Ground-state bootstrap of coupled anharmonic modes

On the whole of ℝ², with ħ = 1, H = ½(p_x² + p_y²) + V and
  V = x² − y² + 0.1y⁴ + 0.25x²y² + 2xy.
Bound the ground energy E₀ on both sides.

Bounds, including derived ones, are rounded outwards (lower ones down, upper ones up). Widths, growth factors and percentages come from the printed numbers.

The ground state is invariant under (x, y) → (−x, −y). The partial derivatives of V are
  V_x = 0.5xy² + 2x + 2y
  V_y = 0.5x²y + 0.4y³ + 2x − 2y
Stationarity, ⟨[H, O]⟩ = 0, gives
  O = xp_x: ⟨p_x²⟩ = 0.5⟨x²y²⟩ + 2⟨x²⟩ + 2⟨xy⟩
  O = yp_y: ⟨p_y²⟩ = 0.5⟨x²y²⟩ + 0.4⟨y⁴⟩ + 2⟨xy⟩ − 2⟨y²⟩
  O = xp_y − yp_x: 0.5⟨x³y⟩ − 0.1⟨xy³⟩ + 2⟨x²⟩ − 4⟨xy⟩ − 2⟨y²⟩ = 0
So E₀ = ⟨ε⟩, with ε = 0.75x²y² + 0.3y⁴ + 2x² + 4xy − 2y².

Every state has ⟨O†O⟩ ≥ 0, and the ground state also has ⟨O†[H, O]⟩ ≥ 0, as O cannot lower its energy. For O = ∂_x + W, with a polynomial W, these are ⟨P⟩ ≥ 0 and ⟨N⟩ ≥ 0, where
  P = xV_x + W² − W_x, N = ½V_xx − 2WV_x + 0.5|∇W|², and likewise in the other variables.

From below:
  O = ∂_x + 1.3x + 0.5y: P₁ = 0.5x²y² + 3.69x² + 3.3xy + 0.25y² − 1.3
  O = ∂_y + 0.5x + 0.3y: P₂ = 0.5x²y² + 0.4y⁴ + 0.25x² + 2.3xy − 1.91y² − 0.3
  ε − 0.5P₁ − 0.5P₂ = 0.25x²y² + 0.1y⁴ + 0.03x² + 1.2xy − 1.17y² + 0.8
This equals −4.1 + Σ vᵀGv, where the positive pivots of G's Gaussian elimination show that it is a sum of squares:
  v = (y², xy, 1), G = [0.1, 0, −0.588; 0, 0.25, 0.59; −0.588, 0.59, 4.9], pivots ≈ 0.10, 0.25, 0.050
  v = (y, x), G = [0.006, 0.01; 0.01, 0.03], pivots ≈ 0.0060, 0.013
Hence E₀ ≥ −4.1.

From above:
  O = ∂_x + 1.66x − 0.113y + 0.223x²y + 0.166xy² + 0.147y³: P₃ = 0.049729x⁴y² + 0.074036x³y³ + 0.093118x²y⁴ + 0.048804xy⁵ + 0.021609y⁶ + 0.74036x³y + 1.000722x²y² + 0.450524xy³ − 0.033222y⁴ + 4.7556x² + 1.17884xy − 0.153231y² − 1.66
  O = ∂_x + 1.63x + 0.479y + 0.009x³ + 0.015x²y + 0.022xy² − 0.005y³: N₄ = −0.009x⁴y² − 0.015x³y³ − 0.022x²y⁴ + 0.005xy⁵ − 0.035523x⁴ − 0.09453x³y − 1.776213x²y² − 0.547xy³ + 0.0203545y⁴ − 6.468805x² − 8.366024xy − 1.637325y² + 2.4431705
  O = ∂_y + 1.06x + 0.27y + 0.451x²y + 0.122xy² + 0.03y³: P₅ = 0.203401x⁴y² + 0.110044x³y³ + 0.041944x²y⁴ + 0.00732xy⁵ + 0.0009y⁶ + 0.95612x³y + 1.00218x²y² + 0.12948xy³ + 0.4162y⁴ + 0.6726x² + 2.3284xy − 2.0171y² − 0.27
  O = ∂_y + 0.389x + 0.552y + 0.067x²y + 0.069xy² + 0.03y³: N₆ = −0.067x⁴y² − 0.069x³y³ − 0.0836x²y⁴ − 0.0552xy⁵ − 0.024y⁶ + 0.0022445x⁴ − 0.647754x³y − 0.53547x²y² − 0.133534xy³ − 0.3151695y⁴ − 1.269016x² − 0.523698xy + 2.884521y² − 0.7719875
  −ε − 0.3P₃ − 0.5N₄ − 0.02P₅ − 0.9N₆ = 0.04581328x⁴y² + 0.04518832x³y³ + 0.05746572x²y⁴ + 0.0323924xy⁵ + 0.0150993y⁶ + 0.01574145x⁴ + 0.3890132x³y + 0.2997693x²y² + 0.2559338xy³ − 0.0248821y⁴ + 0.9363849x² + 0.2541202xy + 0.3089049y² − 0.0233965
This equals −0.1 + Σ vᵀGv:
  v = (x², 1), G = [0.01574145, −0.00180755; −0.00180755, 0.0766035], pivots ≈ 0.016, 0.076
  v = (y³, xy², x²y, y, x), G = [0.0150993, 0.0161962, 0.0089, −0.01244105, 0.065; 0.0161962, 0.03966572, 0.02259416, 0.0629669, 0.11; 0.0089, 0.02259416, 0.04581328, 0.03988465, 0.1945066; −0.01244105, 0.0629669, 0.03988465, 0.3089049, 0.1270601; 0.065, 0.11, 0.1945066, 0.1270601, 0.94], pivots ≈ 0.015, 0.022, 0.033, 0.037, 0.025
Hence E₀ ≤ 0.1.

Give weight 1 to x and y and weight 2 to each momentum. Both conditions, for all O up to a total weight, and stationarity, for products of two such O, form a semidefinite program in the moments. Its least and greatest ⟨H⟩ bound E₀, and its duals are checked exactly. The width between the bounds is relative to the zero-point energy, E₀ − min V ≈ 2.21.

constraints | free moments | lower | upper | width | seconds
⟨V⟩ with position moments only | 8 | −4.8035 | none | — | 0.04
weight 2, without ⟨O†[H, O]⟩ ≥ 0 | 7 | −4.03 | none | — | 0.05
weight 2 (8 operators) | 7 | −4.03 | −0.40 | 1.6 | 0.08
weight 3 (16 operators) | 15 | −2.685 | −0.60 | 0.94 | 0.1
weight 4 (30 operators) | 24 | −2.5941 | −2.13 | 0.21 | 0.3
weight 5 (50 operators) | 39 | −2.58912 | −2.5803 | 0.0040 | 1
weight 6 (80 operators) | 55 | −2.58862 | −2.58821 | 1.9×10⁻⁴ | 4
weight 7 (120 operators) | 79 | −2.5885130 | −2.58822 | 1.3×10⁻⁴ | 18
weight 8 (175 operators) | 104 | −2.58850765 | −2.588465 | 1.9×10⁻⁵ | 79

Trial states give E₀ ≤ −2.5822 (Hartree product) and E₀ ≤ −2.58850746 (44 oscillator states a variable). The bootstrap's upper bound passes the first at weight 6.

With constraints left out at weight 5, each bound's distance from the opposite end of the best interval, [−2.58850765, −2.58850746], grows by the factor in brackets:

restriction | lower | upper
no product of two momenta | −2.5984 (×16) | −2.36 (×28)
no O above weight 2 mixes variables | −2.612 (×38) | −2.35 (×29)
⟨O†O⟩ only without momenta | −2.5911 (×4.2) | −2.43 (×19)
⟨O†[H, O]⟩ ≥ 0 only to weight 4, stationarity kept | −2.5941 (×9.1) | −2.13 (×56)
⟨O†O⟩ only to weight 4 | −2.5898 (×2.1) | −2.543 (×5.5)

The same constraints bound other means. The further columns are uncertified.

mean of | certified at weight 5 | a loose optimum at weight 2, without ⟨O†[H, O]⟩ ≥ 0 | Hartree product state
x² | [1.1725, 1.1758] | 1.30 | 1.17
y² | [5.222, 5.242] | 5.89 | 5.24
xy | [−2.1675, −2.1594] | −2.33 | −2.17
x⁴ | [2.3742, 2.3823] | not fixed | 2.35
p_x² | [1.0650, 1.0676] | 0.66 | 1.07

The variance of x is at least 1.172, so the dipole sum rule makes its polarizability at least 4 × 1.172² ≥ 5.494. A Gaussian with variances 0.23 and 0.23, centred at (−0.97, 2.2), gives E₀ ≤ −2.5696, above the best upper bound by 0.86% of the zero-point energy. The harmonic approximation min V + ½Σω, with min V ≈ −4.8034 and ω ≈ 2.175, 2.379, gives −2.5264, which is provably too high.